Temple's bound for an excited level of HeH₇⁸⁺ as a centred pentagonal bipyramid

Nucleus 1 (charge 2) is at (0,0,0); nuclei 2–6 (charge 1) are at height z = 0, 3 from the z axis, at azimuths 0°, 72°, …, 288°; nucleus 7 (charge 1) is at (0,0,2.4); nucleus 8 (charge 1) is at (0,0,−2.4). They are held fixed. An electron in ℝ³, at distances r₁, …, r₈ from them, has H = −½Δ − 2/r₁ − 1/r₂ − … − 1/r₈ in atomic units. We enclose the lowest level E that transforms like sin 5φ (φ is the azimuth) under D₅h, about the centroid, from a trial function's mean ⟨H⟩ and variance σ².

Bounds are rounded outwards (lower ones down, upper ones up), and gaps come from the printed numbers. Each basis's ⟨H⟩ and Eckart's numerator are rounded up, and ρ and Eckart's denominator down.

The point group D₅h makes the sites within {2–6} and {7,8} equivalent. The distances, which the sums use unrounded, are
site | to 1 | to 2 | to 3 | to 4 | to 5 | to 6 | to 7 | to 8 | others' charge/distance, summed
1 | 0 | 3 | 3 | 3 | 3 | 3 | 2.4 | 2.4 | 2.50
2 | 3 | 0 | 3.53 | 5.71 | 5.71 | 3.53 | 3.84 | 3.84 | 2.10
7 | 2.4 | 3.84 | 3.84 | 3.84 | 3.84 | 3.84 | 0 | 4.8 | 2.34

All trial functions below have E's symmetry. If ρ is at most the next level of that symmetry, then ⟨(H−E)(H−ρ)⟩ ≥ 0, so E ≥ ⟨H⟩ − σ²/(ρ − ⟨H⟩) once ⟨H⟩ < ρ. Birman–Schwinger with N Sturmian shells on each of the 8 sites and a bounded tail certifies these floors under the first three such levels:
N | lowest | second | third | time
2 | −5.01 | −4.51 | −4.51 | 6 ms
4 | −2.18 | −1.85 | −1.75 | 10 ms
6 | −1.41 | −1.11 | −0.971 | 10 ms
8 | −1.23 | −0.903 | −0.723 | 20 ms
12 | −1.19 | −0.842 | −0.641 | 90 ms
20 | −1.181 | −0.8377 | −0.6333 | 1.8 s
So take ρ = −0.838.

Now give each site Gaussians with exponents 0.02×2.5ʲ, j = 0–16 for p, 0–7 for d and 2–5 for f, and keep their combinations of that symmetry; the interval integrals take 4.4 s. Temple uses the Ritz vector, and Lehmann's bound is Temple's maximized over the basis, which grows in j or in angular momentum, whichever gives the smaller σ². The split is the percentage of σ² within 0.08 of a site, from 0.08 to 0.8, and beyond 0.8 (uncertified).
basis | size | ⟨H⟩ | σ² ≤ | split | Temple | Lehmann | its gap/(−E)
p, j≤4 | 5 | −1.1763 | 0.0128 | 1/60/39 | −1.215 | −1.191 | 1.2%
p, j≤6 | 7 | −1.17717 | 0.00447 | 2/15/83 | −1.1904 | −1.1836 | 0.54%
pd, j≤6 | 14 | −1.17969 | 0.00220 | 5/38/57 | −1.1862 | −1.1820 | 0.20%
pdf, j≤6 | 22 | −1.18013 | 0.00114 | 10/66/24 | −1.1835 | −1.1813 | 0.099%
pdf, j≤8 | 25 | −1.180146 | 0.000379 | 13/17/70 | −1.18126 | −1.18074 | 0.050%
pdf, j≤11 | 28 | −1.180147 | 0.000323 | 1/16/83 | −1.18110 | −1.18065 | 0.043%
pdf, j≤16 | 33 | −1.180147 | 0.000331 | 3/16/81 | −1.18112 | −1.18065 | 0.043%
In the last row Temple's bound is 0.000331/0.342 ≈ 0.00097 under ⟨H⟩, and doesn't beat the Sturmian floor −1.181.

Raising the top exponent from 4.9 to 31 divides σ² by 3.0 and lifts Temple's bound by 0.0022, while the unrounded ⟨H⟩ moves by 1×10⁻⁵. In the row pd, j≤6, Lehmann's vector cuts Temple's error, measured from −1.180147, 3.3-fold although only 65% of it is the wanted state; 35% is the last row's second Ritz state, at −0.837.

Leaving out some of the 33 functions moves the two unrounded bounds as follows:
left out | ⟨H⟩ rises by | Lehmann falls by
j>8 | 2.7×10⁻⁷ | 8.2×10⁻⁵
exponents up to 0.05 | 0.00018 | 0.00031
d | 0.00079 | 0.00062
f | 0.00043 | 0.00076

The second level's floor from N = 4, −1.85, is under E itself and can't serve as ρ. With ρ = −1.11 from N = 6, Temple's last gap would be 0.0047 in place of 0.00097. Lehmann's method with two levels under ρ = −0.634 gives E ≥ −1.18051. Its floor for the second level of this symmetry is no better than the Sturmian one, which, with the second Ritz value, puts that level in [−0.83770, −0.83731], which is [0.34244, 0.34320] above E. By Eckart's inequality, at most (⟨H⟩ − E)/(ρ − E) ≤ 0.00037/0.342 ≤ 0.0011 of the last Ritz vector's squared norm lies outside the true state. Altogether −1.18051 ≤ E ≤ −1.180147.